Local energies of the Kitaev–Heisenberg chain

Each cell n ∈ ℤ has two spins ½, with Pauli matrices (Xₙ, Yₙ, Zₙ) and (X′ₙ, Y′ₙ, Z′ₙ), and

H = Σₙ [2 (ZₙZ′ₙ + Y′ₙYₙ₊₁) + YₙY′ₙ + XₙX′ₙ + Z′ₙZₙ₊₁ + X′ₙXₙ₊₁].

Bound the ground-state energy per cell, e, by Barta's inequality with Jastrow functions.

Bounds are rounded outwards (lower ones down, upper ones up), but a fraction's decimal after ≈ is rounded to the nearest. Gaps come from the printed bounds.

Turns by multiples of π/2 about z, repeating every four cells, replace each off-diagonal element by minus its size. The ground state is then nonnegative, so for any ψ > 0, e is an average of the local energy Hψ/ψ per cell over configurations, and at least its minimum. A pattern lists the sites in the order 1, 1′, 2, … and repeats.

For ψ = 1 the local energy is 2 on ↑↑, −8 on ↑↓, −3 on ↑↑↑↓, −2 on ↑↑↓↓, −14/3 on ↑↑↑↓↑↓ and −16/3 on ↑↓↑↓↓↑, and a search of all patterns finds nothing lower than −8.

For ψ = Πₙ u^((1/2) ZₙZ′ₙ) v^((1/2) Z′ₙZₙ₊₁), lowering Z′ₙ and lowering Zₙ₊₁ multiplies ψ by u^(−Zₙ − Z′ₙ₊₁); lowering Z′ₙ and raising Zₙ₊₁, by u^(−Zₙ + Z′ₙ₊₁); lowering Zₙ and raising Z′ₙ, by v^(−Z′ₙ₋₁ + Zₙ₊₁) (with the values before the move).

pattern | local energy | at u = 5/7, v = 5/7
↑↑ | 3 − u⁻² | 1.0400
↑↓ | −3 − 2v² − 3u² | −5.5510
↑↑↑↓ | −3 | −3.0000
↑↑↓↓ | 1 − 3u⁻² | −4.8800
↑↓↓↑ | −1 − 2v⁻² − u² | −5.4302
↑↓↑↓↓↑ | −3 − (2/3)v⁻² − (5/3)u² | −5.1570

Each piece of the local energy depends on at most four consecutive spins, so a configuration is a path through overlapping words, and the lowest is a cycle. The table shows a few, including the lowest from a search of them all, the pattern ↑↓, so e ≥ −272/49 ≈ −5.5510.

A matrix-product state of bond dimension 32 gives e ≤ −4.758. Each row below optimizes one factor for every product of z components of its type and of even degree. Distances count places in the order above. The factors printed above were simplified, so a row of the same type can do better. A gap is the distance to −4.758 as a fraction of |e| ≈ 4.758.

products | factors | e ≥ | gap | some lowest patterns | time
pairs, distance ≤ 1 | 2 | −5.416 | 14% | ↓↑, ↑↑↓↓, ↑↓↓↑ | 0.01 s
pairs, distance ≤ 2 | 4 | −5.367 | 13% | ↓↑, ↑↑↓↓, ↑↓↓↑ | 0.01 s
pairs, distance ≤ 3 | 6 | −5.052 | 6.2% | ↑↑, ↓↑, ↑↑↓↓ | 0.03 s
pairs, distance ≤ 4 | 8 | −5.047 | 6.1% | ↑↑, ↓↑, ↓↓ | 0.03 s
pairs, distance ≤ 5 | 10 | −5.005 | 5.2% | ↑↑, ↓↑, ↓↓ | 0.09 s
pairs, distance ≤ 6 | 12 | −5.005 | 5.2% | ↑↑, ↓↑, ↓↓ | 0.2 s
degree ≤ 4, distance ≤ 3 | 8 | −5.025 | 5.6% | ↑↑, ↑↓, ↓↑ | 0.03 s
degree ≤ 4, distance ≤ 4 | 16 | −5.014 | 5.4% | ↑↓, ↓↑, ↑↑↓↑↓↓ | 0.1 s

So local energies and that state give −5.005 ≤ e ≤ −4.758. The lower bound comes from the optimized factors of the row “pairs, distance ≤ 6”, by a separate certificate that is not printed. For comparison, locally translation-invariant density matrices on eight spins give e ≥ −4.898 (0.7 s), a gap of 0.140, which is 1.8 times narrower than the 0.247 of local energies. Altogether, with those density matrices, −4.898 ≤ e ≤ −4.758.